Certifying the spin gap of an acyclic C₁₂H₁₄ hydrocarbon in the Hubbard model

The molecule is C₁₂H₁₄, with the SMILES C=CC=CC(C=CC=C)=CC=C. Its 12 carbons, numbered in that order, have one π orbital each, and the 11 bonds are 1–2–…–9, 10–11–12 and 5–10. The Hamiltonian is H = −t Σ hᵢⱼ + U Σ nᵢ↑nᵢ↓, where hᵢⱼ = Σσ (c†ᵢσ cⱼσ + h.c.) hops along a bond. Here t = 1 and U = 1.5, so energies are in units of t.

For 12 π electrons in this finite lattice model, E(S) is the lowest energy with total spin S. Which spin lies lowest, and by how much?

Bounds are rounded outwards (lower ones down, upper ones up). Gaps and percentages come from the rounded numbers.

The Hückel levels are ±2.0928, ±1.6180, ±1.5137, ±1.1176, ±0.6180 and ±0.2825, so 12 free electrons close a shell below a gap of 0.5650. Atom by atom, the frontier orbitals are (0.34, 0.09, −0.31, −0.18, 0.26, −0.18, −0.31, 0.09, 0.34, 0.44, −0.13, −0.47) at −0.2825 and (0.34, −0.09, −0.31, 0.18, 0.26, 0.18, −0.31, −0.09, 0.34, −0.44, −0.13, 0.47) at 0.2825. Atoms 1, 3, 5, 7, 9 and 11 form one sublattice, against six in the other, so Lieb's theorem gives S = 0, but not the size of the gap. The table has the first four of the seven possible spins.

S | multiplets | free electrons | E(S) ≤ (Lanczos vector)
0 | 226,512 | −14.49 | −10.575
1 | 382,239 | −13.92 | −10.160
2 | 196,625 | −12.68 | −9.276
3 | 44,044 | −10.45 | −7.578

The trial states suggest Δ = E(1) − E(0) ≈ 0.415, but a positive lower bound on Δ needs a lower bound on E(1) above −10.575. We minimize ⟨H⟩ over moments for which ⟨A†B⟩ is a positive semidefinite matrix, and verify the dual solution in interval arithmetic. The sector enters as ⟨A†Z⟩ = 0 for Z = Σnᵢ − 12 and the total Sᶻ − S and S⁺, which annihilate a multiplet's top state. Moments are averaged over particle–hole conjugation and the symmetry (1↔9, 2↔8, 3↔7, 4↔6). Rung 0 draws A and B from 1, cᵢσ, nᵢ, nᵢ↑nᵢ↓, cᵢ↑cᵢ↓ and the spins Sᵢ, and each later rung adds a family, all together with adjoints, spin-rotated images and i ↔ j.

rung | added | moments | seconds | E(0) ≥ | E(1) ≥ | Δ ≥ | Δ ≤
0 | – | 180 and 316 | 0.2 | −14.486 | −13.921 | −3.346 | 4.326
1 | nᵢ↓cᵢ↑ on the 12 atoms | 232 and 426 | 0.3 | −10.936 | −10.556 | 0.019 | 0.776
2 | Sᶻᵢcⱼ↑ + S⁻ᵢcⱼ↓ on the 11 bonds | 400 and 785 | 1.1 | −10.736 | −10.341 | 0.234 | 0.576
3 | Sᶻᵢcₖ↑ + S⁻ᵢcₖ↓ on the 11 pairs i, k two bonds apart | 671 and 1350 | 3.1 | −10.653 | −10.292 | 0.283 | 0.493
4 | c†ⱼ↓cᵢ↑cᵢ↓ on the 11 bonds | 1013 and 2067 | 8.4 | −10.649 | −10.276 | 0.299 | 0.489
5 | c†ᵢσ cⱼσ′ and cᵢσ cⱼσ′ on the 11 bonds | 1202 and 2504 | 14 | −10.634 | −10.246 | 0.329 | 0.474
6 | nᵢcⱼ↑ on the 11 bonds | 1620 and 3374 | 28 | −10.611 | −10.219 | 0.356 | 0.451

Rung 1 is the first to prove Δ > 0, and the last bracket is 23% as wide as the expected gap. For the other spins, rung 1 without the condition on S⁺ gives E(S) ≥ −9.565 for all S ≥ 2. So the ground state is a singlet, and these bounds put every other spin at least 0.356 higher. The differences of each rung's two lower bounds, 0.380, 0.395, 0.361, 0.373, 0.388 and 0.392 from rung 1 on, are only estimates. At rung 4, a rotation-invariant mixture with only ⟨S²⟩ ≥ 2 has 1013 moments and gives E(1) ≥ −10.649, a loss of 0.373. Keeping Sᶻ = 1 but dropping the condition on S⁺ gives −10.276, with no loss at these digits.

Some uncertified moments at rung 6, beside the symmetry-averaged trial states', are:

moment | S = 0, optimum | S = 0, trial | S = 1, optimum | S = 1, trial
⟨Sᶻ₁⟩ | 0.000 | 0.000 | 0.142 | 0.141
⟨Sᶻ₂⟩ | 0.000 | 0.000 | −0.015 | −0.024
⟨Sᶻ₃⟩ | 0.000 | 0.000 | 0.108 | 0.117
⟨Sᶻ₄⟩ | 0.000 | 0.000 | 0.020 | 0.006
⟨Sᶻ₅⟩ | 0.000 | 0.000 | 0.062 | 0.070
⟨Sᶻ₁₀⟩ | 0.000 | 0.000 | 0.200 | 0.210
⟨Sᶻ₁₁⟩ | 0.000 | 0.000 | −0.026 | −0.030
⟨Sᶻ₁₂⟩ | 0.000 | 0.000 | 0.256 | 0.271
⟨h₁₂⟩ | 1.634 | 1.653 | 1.497 | 1.532
⟨h₂₃⟩ | 0.948 | 0.929 | 1.075 | 1.055
⟨h₃₄⟩ | 1.489 | 1.508 | 1.269 | 1.281
⟨h₄₅⟩ | 0.917 | 0.899 | 1.102 | 1.115
⟨h₅,₁₀⟩ | 1.280 | 1.310 | 0.847 | 0.804
⟨h₁₀,₁₁⟩ | 1.023 | 1.000 | 1.262 | 1.283
⟨h₁₁,₁₂⟩ | 1.584 | 1.609 | 1.332 | 1.318
electrons per orbital at −0.6180 | 1.918 | 1.925 | 1.855 | 1.902
electrons per orbital at −0.2825 | 1.830 | 1.877 | 1.071 | 1.028
electrons per orbital at 0.2825 | 0.170 | 0.123 | 0.929 | 0.972
electrons per orbital at 0.6180 | 0.082 | 0.075 | 0.145 | 0.098

For other values of U the first rungs give these lower bounds on Δ.

U | E(0) ≤ | E(1) ≤ | difference | rung 1 | rung 2 | rung 3 | rung 4 | rung 5
1 | −11.747 | −11.292 | 0.455 | 0.231 | 0.349 | 0.382 | 0.394 | 0.412
2 | −9.531 | −9.152 | 0.379 | −0.179 | 0.129 | 0.192 | 0.210 | 0.246
4 | −6.503 | −6.234 | 0.269 | −0.666 | −0.151 | −0.021 | −0.006 | 0.025
8 | −3.718 | −3.563 | 0.155 | −0.731 | −0.249 | −0.066 | −0.058 | −0.045
16 | −1.938 | −1.857 | 0.081 | −0.475 | −0.172 | −0.028 | −0.026 | −0.021